Vibrational levels v = 0 to 7 of ¹²⁷I¹⁹F

The ¹Σ⁺ state of ¹²⁷I¹⁹F, not rotating, is modelled in cm⁻¹ on the whole line by

H = −3.305 d²/dx² + V, V = 28930y² − 200y³ + 500y⁴ − 800y⁵ + 600y⁶, y = 1 − e⁻ˣ < 1.

Here x = 1.8(r − 1.915) for a bond length r in Å, and the reduced mass 16.525 u gives the kinetic coefficient K = 3.305. V was fitted to CCSD(T)/def2-TZVPP energies from 1.72 to 2.25 Å (rms error 0.5 cm⁻¹ about its unrounded minimum) and made to keep a single well outside that range; the rounded numbers define H.

Enclose the eigenvalues E₀ < … < E₇. Could a single Morse curve have these 8 levels? All claims are about this model, not about experiment.

Bounds, including derived ones and any figure marked "at least", are rounded outwards (lower ones down, upper ones up). Unless stated otherwise, widths and differences come from the printed numbers.

A lower bound on E₇ from a trial function needs one on E₈ first. The Morse curve M = 28900y² − 3 lies under V, since V − M ≈ 3 + 30y² − 200y³ + 500y⁴ − 800y⁵ + 600y⁶ is never negative for y ≤ 1 (Sturm's theorem). Its levels, 618.1084(v + ½) − 3.305(v + ½)² − 3, are lower bounds by the min–max principle: E₀ ≥ 305.2, E₁ ≥ 916.7, E₂ ≥ 1521.6, E₃ ≥ 2119.8, E₄ ≥ 2711.5, E₅ ≥ 3296.6, E₆ ≥ 3875.0, E₇ ≥ 4446.9 and E₈ ≥ 5012.1.

As trial functions take φ_v = exp(−(93.135 − v)x − 93.68e⁻ˣ) L_v^(186.27 − 2v)(187.36e⁻ˣ), with L a Laguerre polynomial. They are the eigenfunctions of a Morse curve close to 29004(y − 0.00048)², and their mean energies ε and variances σ² are rational. Kato's inequalities, ε − σ²/(β − ε) ≤ E_v ≤ ε + σ²/(ε − α) for E_(v−1) ≤ α < ε < β ≤ E_(v+1), pass each level's best bound so far to its neighbour. Going down, the first step is 4454.90152 − 25.546/(5012.1 − 4454.90152) for E₇. Going up from E₀ ≤ 308.4323, the first step is 920.35168 + 7.7415/611.91938 for E₁.

v | ε | σ² | lower | upper
0 | 308.43221 | 3.327 | 308.4267 | 308.4323
1 | 920.35168 | 7.7415 | 920.3388 | 920.3644
2 | 1525.75619 | 9.2501 | 1525.7407 | 1525.7715
3 | 2124.64127 | 8.8916 | 2124.6262 | 2124.6562
4 | 2717.00254 | 8.1806 | 2716.9885 | 2717.0164
5 | 3302.83575 | 9.0781 | 3302.8200 | 3302.8513
6 | 3882.13675 | 13.954 | 3882.1123 | 3882.1609
7 | 4454.90152 | 25.546 | 4454.8556 | 4454.9462

Lehmann's method uses all functions at once: if (H − λ)(H − 5012.1) is negative on a j-dimensional space, at least j levels lie between λ and 5012.1, and as at most 8 lie below that, E_(8−j) > λ. Take exp(−(86.135 + k)x − 93.68e⁻ˣ) for k = 0, …, N − 1, which span φ₀ to φ₇ at N = 8. With Ritz values from above, the widths for some of the levels, in parts per million of the fundamental (611.9 cm⁻¹), are as follows. The first row is the table above, and the others are taken before rounding. Only the first row's time includes optimizing the exponents.

functions | E₀ | E₁ | E₃ | E₅ | E₆ | E₇ | time
one each | 9.2 | 42 | 49 | 51 | 79 | 150 | 800 ms
N = 8 | <0.001 | 0.0014 | 0.29 | 6.1 | 17 | 66 | 7 ms
N = 12 | <0.001 | <0.001 | <0.001 | <0.001 | 0.0057 | 0.23 | 10 ms
N = 16 | <0.001 | <0.001 | <0.001 | <0.001 | <0.001 | <0.001 | 20 ms

For v = 3 and 4, ε is provably below E_v (by up to 0.0011), so the mean alone would have been a false upper bound. The best of these enclosures for ¹²⁷I¹⁹F, rounded outwards, are:

v | E_v | E_v − 2E_(v−1) + E_(v−2)
0 | [308.42711, 308.42712] | –
1 | [920.34935, 920.34936] | –
2 | [1525.75608, 1525.75609] | [−6.51553, −6.51549]
3 | [2124.64241, 2124.64242] | [−6.52042, −6.52038]
4 | [2717.00352, 2717.00353] | [−6.52524, −6.52520]
5 | [3302.83474, 3302.83475] | [−6.52991, −6.52987]
6 | [3882.13150, 3882.13151] | [−6.53448, −6.53444]
7 | [4454.88938, 4454.88939] | [−6.53890, −6.53886]

A Morse spectrum has equal second differences, so these levels are not one. Extrapolating it from the lowest three gives 21E₂ − 35E₁ + 15E₀ for v = 7. That lies in [4455.05673, 4455.05744], and is too high by at least 0.16 cm⁻¹.

Gaps and ratios use the printed bounds unless stated. Intermediate decimals and uncertified values are each rounded from full precision.